H at 2.5 bohr from a dielectric: a lower bound from the local energy, built term by term

An electron is kept in z > 0 by a hard wall, and is at distance b from a nucleus B of charge 1, fixed on the z axis at z = 2.5. Its distance from B's mirror image A is a. The medium behind the wall gives each charge an image of −0.5 times that charge. E is the ground-state energy. In atomic units, without the constant Coulomb energy between A and B,
  H = −∇²/2 + V, with V = 1/(2a) − 1/b − 1/(8z).
A large variational calculation gives E ≈ −0.440939 (computed), and the continuum starts at −0.0078125. The task is to prove a lower bound without a basis set.

The configurations are 0 ≤ a − b ≤ 5 ≤ a + b. Let c = (a² + b² − 25)/(2ab), the cosine of the angle between the directions to A and B. Also z = (a² − b²)/10. The lowest state is unique and has no nodes, so it is a function of a and b. With Δ = ∇²,
  |∇a|² = 1, |∇b|² = 1, ∇a·∇b = c, Δa = 2/a, Δb = 2/b.

The local energy of φ = exp(−S) is
  W = Hφ/φ = V + ΔS/2 − |∇S|²/2.
For any state ψ of this form, integration by parts gives ⟨ψ|H − W|ψ⟩ = ∫|∇ψ − ψ∇φ/φ|²/2 ≥ 0, so E ≥ inf W (Barta's inequality). Here S must be finite inside the region. It may have cusps, but no kink across a surface, which would add a delta function to W. W is concave in the coefficients of S, so optimizing them is a convex problem with one constraint for each configuration, and only a few constraints are active. Adding a multiple of f to S changes W at the rate Δf/2 − ∇S·∇f. It can raise the best bound by at most its coefficient times the sum of these rates, weighted by the active constraints' Lagrange multipliers. Limits are for ε → 0⁺. Where W diverges, the constraint is that its leading coefficient is not negative, and the rates are those of that coefficient. The rates use the printed coefficients. Multipliers and optimized values are only computed. The multipliers add up to 1, apart from those where W diverges, and negligible ones are left out. “Proved” means that W ≥ the bound, with its denominators cleared, was verified rigorously for all configurations by Bernstein subdivision. Proved bounds are rounded down, and the gaps and their percentages come from the bounds and E as printed.

Start with S = αb + βa + γ ln(a² − b²), for which
  W = (2β + 1)/(2a) + (α − 1)/b − 1/(8z) − 2γa²/(a² − b²)² − 2γb²/(a² − b²)² + 4γabc/(a² − b²)² − (β + 2γa/(a² − b²))²/2 − (α − 2γb/(a² − b²))²/2 − c(α − 2γb/(a² − b²))(β + 2γa/(a² − b²)).
With γ = −0.15, β = 0.025 and α = 1, E ≥ −0.588 is proved, which leaves a gap of 0.15 to the computed E.
At the optimum, the active constraints are:
  (1) a = 1/ε + 2.5 + 2.55ε, b = 1/ε + 2.5 − 2.55ε (far away): W → −α²/2 − αβ − β²/2 − 1250γ²/2601 − 1250γ/2601 − 25/204, multiplier 0.61
  (2) a = 3, b = 2 (between A and B): multiplier 0.39
  (3) a = 5 + ε, b = ε (at B): εW → α − 1, multiplier 0.93
Constraint (2) lies on a = 2.5 + 0.5ℓ, b = 2.5 − 0.5ℓ for some ℓ, where
  W = −γ(5 + ℓ)²/(50ℓ²) − γ(25 − ℓ²)/(25ℓ²) − γ(5 − ℓ)²/(50ℓ²) − 1/(4ℓ) + (2β + 1)/(5 + ℓ) + 2(α − 1)/(5 − ℓ) − (0.2γ(5 + ℓ)/ℓ + 0.2γ(5 − ℓ)/ℓ − α + β)²/2.

Each new term comes from a scan of simple ones, with constants sized from the variational wave function. Every candidate in turn is added, with all the coefficients roughly optimized, and one is picked by how much of the gap it closes, with a penalty for a long Δf. The other candidates shown are sampled afterwards, favouring those that gain, but leaving out any that beat it or nearly tie. Pairs of the candidates shown are tried too, though some may be skipped. A pair is kept only if it looks clearly better than those tried that include the term picked and have no tiny coefficient. The search also tries dropping a term that it added earlier, or changing any constant in it. These tries are reported only when they are adopted.

Round 1. About 50 candidates are tried for a term δf, including these:
  f = ln(5 + a), Δf = 2/(a(5 + a)) − 1/(5 + a)².
  f = ln(a + b), Δf = 2/(a(a + b)) + 2/(b(a + b)) − 2(1 + c)/(a + b)².
  f = ln(2 + a), Δf = 2/(a(2 + a)) − 1/(2 + a)².
  f = 1/(a + b), Δf = −50/(ab(a + b)³).
  f = ln(10 + a² − b²), Δf = −100/(10 + a² − b²)².
With all the coefficients optimized again:
  f | rates at (1), (2), (3) | weighted sum | best δ | bound
  ln(5 + a) | 0, 0.19, 0 | 0.074 | 1.2 | −0.546
  ln(a + b) | 0, 0.17, 0.2 | 0.25 | 0.57 | −0.511
  ln(2 + a) | 0, 0.30, 0 | 0.12 | 0.55 | −0.545
  1/(a + b) | 0, −0.033, −0.04 | −0.050 | −2.1 | −0.514
  ln(10 + a² − b²) | −0.050, 0.63, 0 | 0.22 | 1.1 | −0.469
Keep ln(10 + a² − b²), so that S = αb + βa + γ ln(a² − b²) + δ ln(10 + a² − b²).
With δ = 1.1, γ = −0.5, β = −0.111 and α = 1.006, E ≥ −0.47 is proved, which leaves a gap of 0.029.
At the optimum, the active constraints are:
  (1) a = 5.71, b = 0.71 (on the axis): multiplier 0.51
  (2) a = 3.7, b = 1.3 (between A and B): multiplier 0.39
  (3) a = 1/ε + 2.5 + 4.5ε, b = 1/ε + 2.5 − 4.5ε (far away): W → −α²/2 − αβ − β²/2 − 25γ²/162 − 25γδ/126 − 25δ²/392 − 25γ/162 − 25δ/392 − 5/72, multiplier 0.1
Constraint (1) lies on a = 5 + b, where
  W = (α − 1)/b − 2γ(5 + b)²/(25 + 10b)² + 4γb(5 + b)/(25 + 10b)² − 2γb²/(25 + 10b)² − 2δ(5 + b)²/(35 + 10b)² + 4δb(5 + b)/(35 + 10b)² − 2δb²/(35 + 10b)² − 1/(4(5 + 2b)) + (2β + 1)/(2(5 + b)) − (α + β + 2γ(5 + b)/(25 + 10b) − 2γb/(25 + 10b) + 2δ(5 + b)/(35 + 10b) − 2δb/(35 + 10b))²/2.

Round 2. About 45 candidates are tried for a term ηf, including these:
  f = ln(20 + ab), Δf = −(500 − 60a² − 60b² − a³b − ab³)/(ab(20 + ab)²).
  f = 1/a, Δf = 0.
  f = ln(a² + b²), Δf = 4(25 + a² + b²)/(a² + b²)².
  f = ab/(10 + ab), Δf = −10(250 − 30a² − 25ab − 30b² + a³b + ab³)/(ab(10 + ab)³).
  f = (a − b)⁶, Δf = 12(a − b)⁵/a − 12(a − b)⁵/b + 60(1 − c)(a − b)⁴.
  f = b/a, Δf = 2/(ab) − 2c/a².
  f = ln(2 + a).
With all the coefficients optimized again:
  f | rates at (1), (2), (3) | weighted sum | best η | bound
  ln(20 + ab) | 0.078, −0.016, 0 | 0.034 | 0.10 | −0.4669
  1/a | 0.031, −0.076, 0 | −0.014 | −2.4 | −0.4474
  ln(a² + b²) | −0.28, 0.66, 0 | 0.11 | 0.30 | −0.4531
  ab/(10 + ab) | −0.0096, −0.031, 0 | −0.017 | −0.066 | −0.4683
  (a − b)⁶ | −23000, 2700, 0 | −11000 | −0.00000049 | −0.4661
  b/a | 0.063, −0.097, 0 | −0.0057 | no gain (meaning under about 1% of what is left to gain)
  ln(2 + a) | −0.115, 0.213, 0 | 0.024 | 1.9 | −0.4488
Keep 1/a, so that S = αb + βa + γ ln(a² − b²) + δ ln(10 + a² − b²) + η/a.
With η = −2.4, δ = 1.3, γ = −0.99, β = −0.087 and α = 1.0025, E ≥ −0.4476 is proved, which leaves a gap of 0.0067.
At the optimum, the active constraints are:
  (1) a = 6, b = 2.2: multiplier 0.743
  (2) a = 4.62, b = 0.38 (between A and B): multiplier 0.25
  (3) a = 1/ε + 2.5 + 8ε, b = 1/ε + 2.5 − 8ε (far away): W → −α²/2 − αβ − β²/2 − 25γ²/512 − 25γδ/336 − 25δ²/882 − 25γ/512 − 25δ/882 − 5/128, multiplier 0.007
  (4) a = 2.5 + 0.5ε, b = 2.5 − 0.5ε (at the wall, between A and B): ε²W → −2γ² − 2γ, multiplier 0.004

Round 3. About 40 candidates are tried for a term ζf, including these:
  f = 1/(a + b).
  f = b/(2 + a), Δf = 2/(b(2 + a)) − 2b/(a(2 + a)²) − 2c/(2 + a)² + 2b/(2 + a)³.
  f = ab/(20 + ab), Δf = −20(500 − 60a² − 25ab − 60b² + a³b + ab³)/(ab(20 + ab)³).
  f = ln(a + b).
With all the coefficients optimized again:
  f | rates at (1), (2), (3), (4) | weighted sum | best ζ | bound
  1/(a + b) | 0.020, −0.11, 0, 0 | −0.013 | −0.26 | −0.4449
  b/(2 + a) | −0.058, 0.26, 0, 0 | 0.022 | 0.13 | −0.4456
  ab/(20 + ab) | −0.0948, 0.256, 0, 0 | −0.0064 | −0.051 | −0.4471
  ln(a + b) | −0.14, 0.57, 0, 0 | 0.038 | 0.085 | −0.4453
Keep 1/(a + b), so that S = αb + βa + γ ln(a² − b²) + δ ln(10 + a² − b²) + η/a + ζ/(a + b).
With ζ = −0.26, η = −2.2, δ = 1.27, γ = −1, β = −0.0759 and α = 0.9905, E ≥ −0.445 is proved, which leaves a gap of 0.0041.
The search went further, but those steps are left out, as each gained little or was not proved.

In all, S = 0.9905b − 0.0759a − ln(a² − b²) + 1.27 ln(10 + a² − b²) − 2.2/a − 0.26/(a + b)
gives E ≥ −0.445. The gap is 2.8% of the first one, and 0.94% of the binding energy. Optimized, all the terms give −0.4449, and leaving out one that was added earlier would give:
  without ln(10 + a² − b²): −0.514
  without 1/a: −0.469